Extinction rate of a population with dormancy

Each site of an infinite chain is empty (0) or holds a particle (active, A, or dormant, D). Strings of adjacent sites change as follows:
A → 0 at rate 1
A → D at rate 1
D → A at rate 1
A0 → AA and 0A → AA at rate 0.5 each
Bound the gap α above the empty state: the supremum of the rates at which the mean particle number decays exponentially from every finite start.

Bounds are rounded outwards (lower ones down, upper ones up). The percentage width comes from the printed bounds.

Let [w] count the occurrences of a pattern w, with * for any site, and let a prime denote the expected rate of change. Empty sites can be eliminated, as in [A0] = [A] − [AA] − [AD]. Then
[A]′ = −[A] + [D] − [AA] − 0.5[AD] − 0.5[DA]
[D]′ = [A] − [D]
[AA]′ = [A] − 5[AA] + 0.5[AD] + 0.5[DA] + [A*A] − [AAA] − [ADA]
[AD]′ = [AA] − 3[AD] + [DD] + 0.5[A*D] − 0.5[AAD] − 0.5[ADD]
[DA]′ = [AA] − 3[DA] + [DD] + 0.5[D*A] − 0.5[DAA] − 0.5[DDA]
[DD]′ = [AD] + [DA] − 2[DD]

Lower bounds. These equations need not close. It is enough to find a combination F, at least a multiple of the particle number, with F′ ≤ −γF in every finite configuration; then α ≥ γ.
- F = [A] + [D] has F′ = −[AA] − 0.5[AD] − 0.5[DA]. On the configurations A, D, AA, AD, DA, DD, −F′/F is 0, 0, 0.50, 0.25, 0.25, 0. In general −F′ = [AA] + 0.5[AD] + 0.5[DA] ≥ 0, which does not show decay.
- F = 83[A] + 100[D] − 31[AA] − 33[AD] − 33[DA] − 36[DD] = 52[A] + 64[D] + 31[0A] + 34[0D] + [AD] + 2[D0] has F′ = −14[A] − 17[D] + 6[AA] + 6[AD] + 6[DA] + 6[DD] − 31[A*A] − 16.5[A*D] + 31[AAA] + 16.5[AAD] + 31[ADA] + 16.5[ADD] − 16.5[D*A] + 16.5[DAA] + 16.5[DDA]. On the configurations A, D, AA, AD, DA, DD, −F′/F is 0.17, 0.17, 0.16, 0.17, 0.17, 0.17. In general −F′ − 0.15F = 0.05[A] + 1.4[D] + 1.05[0A] + 0.6[0D] + 0.45[A0] + 0.15[AA] + 31[A0A] + 16.5[A0D] + 16.5[D0A] ≥ 0, so α ≥ 0.15.

Upper bounds. Ending the process once its particles span more than 2 sites only speeds the decay. The shapes A, D, AA, AD, DA, DD then have the generator G = [[−3,1,1,0,0,0], [1,−1,0,0,0,0], [2,0,−5,1,1,0], [0,1,1,−3.5,0,1], [0,1,1,0,−3.5,1], [0,0,0,1,1,−2]]. The vector f = (28, 45, 29, 39, 39, 48) has −Gf = (10, 17, 11, 14.5, 14.5, 18) ≤ 0.380f, so α ≤ 0.380. Widths 1, 2, 3, 5, 7 with f optimized give 0.586, 0.374, 0.273, 0.204, 0.1858 (the last in 2 s).

An F with F′ ≥ −γF likewise gives α ≤ γ. Linear programs over the patterns up to each length, verified in integers, give:
length | α ≥ | α ≤ | seconds
1 | none | 0.382 | 0.2
2 | 0.167 | 0.248 | 0.2
3 | 0.1766 | 0.209 | 0.3
4 | 0.1781 | 0.194 | 0.6
5 | 0.1784 | 0.1859 | 6

So 0.1784 ≤ α ≤ 0.1858, a width of 4.0% of the upper bound. Of the lengths tried, 2 is the first to prove exponential extinction.